Sums of squares for the gap of a qubit chain with a matrix-product ground state

On an infinite chain with the states |0⟩, |1⟩, Ω has amplitudes ⋯A(s₁)A(s₂)⋯, where
A(0) = [[3,−2], [1,−1]]
A(1) = [[1,−1], [−2,3]]
In H = Σhᵢ, each h projects 3 adjacent sites on the kernel of their density matrix in Ω. Bound the bulk gap Δ.

All bounds are rounded outwards (lower ones down, upper ones up). The percentage width comes from the printed bounds, as does the percentage after “at least”, which is rounded down.

The entries of A(s₁)A(s₂)A(s₃) give the 3-site states that occur in Ω:
(1,1): 17|000⟩ + 15|001⟩ + 12|010⟩ + 25|011⟩ + 5|100⟩ + 4|101⟩ + 5|110⟩ + 11|111⟩
(1,2): −10|000⟩ − 19|001⟩ − 5|010⟩ − 34|011⟩ − 3|100⟩ − 5|101⟩ − 2|110⟩ − 15|111⟩
(2,1): 5|000⟩ + 4|001⟩ + 5|010⟩ + 11|011⟩ − 8|100⟩ − 5|101⟩ − 13|110⟩ − 30|111⟩
(2,2): −3|000⟩ − 5|001⟩ − 2|010⟩ − 15|011⟩ + 5|100⟩ + 6|101⟩ + 5|110⟩ + 41|111⟩
They span 4 of 8 dimensions. Products of length 2 span all 2×2 matrices and 3 sites have exactly 4 zero-energy states. So on any longer stretch those differ only by their end indices, and Ω is the infinite chain's only one. The range of h is the orthogonal complement, spanned by these vectors:
2|001⟩ − |011⟩ − 2|100⟩ + |110⟩
2|000⟩ − 4|001⟩ − |010⟩ + 2|011⟩ − 6|100⟩ − 2|101⟩ + 3|110⟩ + |111⟩
5|000⟩ + 3|001⟩ − 6|010⟩ − 2|011⟩ + |100⟩ − 2|101⟩ − |110⟩
|000⟩ − 2|001⟩ − |010⟩ + 13|101⟩ − |110⟩ − 2|111⟩

The transfer map E(X) = ΣA(s)XA(s)ᵀ is [[10,−7,−7,5], [1,0,0,−1], [1,0,0,−1], [5,−7,−7,10]] on X₁₁,X₁₂,X₂₁,X₂₂. From x²(x − 5)(x − 15) = 0 its top eigenvalue is λ = 15, with left eigenvector L = [[61,−70], [−70,89]] and right R = diag(1, 1). The next in modulus is 5, so the correlation length is 0.910.

One site has density matrix [[271,560], [560,1979]]/2250. A single mode Σₓe^(ikx)(Oₓ − ⟨O⟩)Ω is orthogonal to Ω, so Δ is at most its energy f/S, where f and S are the Fourier sums over all x of ⟨O₀†HOₓ⟩ and of the connected Cₓ = ⟨O₀†Oₓ⟩. Cₓ and S come from unrounded values. Leaving out each O that repeats a bound:
O | ⟨O⟩ | C₀, C₁, C₂ | f | k | S | Δ ≤
|0⟩⟨0| | 0.120 | 0.106, 0.0415, 0.0126 | 0.0897 + 0.0212 cos k − 0.000756 cos 2k | 0 | 0.227 | 0.486
|0⟩⟨1| | 56/225 | 0.818, −0.0132, 0.0104 | 0.957 − 0.372 cos k + 0.0418 cos 2k | 0 | 0.823 | 0.762
|1⟩⟨0| | 56/225 | 0.0585, −0.0132, 0.0104 | 0.0912 − 0.0436 cos k + 0.0304 cos 2k | 0 | 0.0635 | 1.23
Optimizing a plane wave of one tensor B that replaces the A's on 1, 2, 3, 4, 5, 6 sites (4, 8, 16, 32, 64, 128 parameters, 0.06 s) gives Δ ≤ 0.3967, 0.39637, 0.39630, 0.39628, 0.39628, 0.39628 at k = 0.

A short certificate, checked exactly, is M = 0.5{h₁,h₂} + 0.5{h₂,h₃} + {h₁,h₃} + 0.2h₁ + 0.35h₂ + 0.16h₃ ≥ 0, with h² = h. The anticommutators have total weight 1 at each distance up to 2, as in H², and farther terms commute and have products ≥ 0. So the translates of M add up to at most H² − 0.29H, and Δ ≥ 0.29.

Lower bounds. Let εₘ be the least nonzero level of m consecutive terms with open ends. Terms more than 2 apart commute, so their products are ≥ 0, and ‖h‖ ≤ 1. Squaring the block and adding its translates, as Knabe did, then gives Δ ≥ (mεₘ − 2²)/(m − 2), which no length below makes positive. More flexibly, a semidefinite program makes Σᵢⱼhᵢhⱼ/(m − |i − j|) − γΣhᵢ/m + Y⊗1 − 1⊗Y ≥ 0 on the block, where Y acts on the excited states of m − 1 terms, within each class of strings that they connect. Over all translates Y cancels and only distant products are missing, so H² ≥ γH and Δ ≥ γ.
m | largest matrix | εₘ ≥ | unknowns in Y | γ | seconds
3 | 32 | 0.5000 | 78 | 0.383 | 0.02
4 | 64 | 0.4535 | 406 | 0.3934 | 0.1
5 | 128 | 0.4324 | 1830 | 0.39540 | 3
6 | 256 | 0.4217 | – | not run | 0.03
7 | 512 | 0.4155 | – | not run | 0.2

What mattered at m = 5. Each version of that inequality is limited by a worst block state (uncertified), whose products at distance 0, 1, … add up to about the best γ, in units of its energy. With Y = 0 it has 9, 25, 32, 25, 9% of its energy on successive terms, whereas Y forces equal shares.
version | products by distance | γ
Y = 0 | 1.000, −0.712, 0.004, 0.0004, ≈0 | 0.292
no products beyond distance 2 | 1.000, −0.622, 0.008 | 0.386
full | 1.000, −0.610, 0.004, 0.001, 0.0004 | 0.39540

So 0.39540 ≤ Δ ≤ 0.39628, a width of 0.22% of the upper bound. The level ε₇ exceeds Δ by at least 4.8%. A ring of 14 sites has gap 0.396 (uncertified).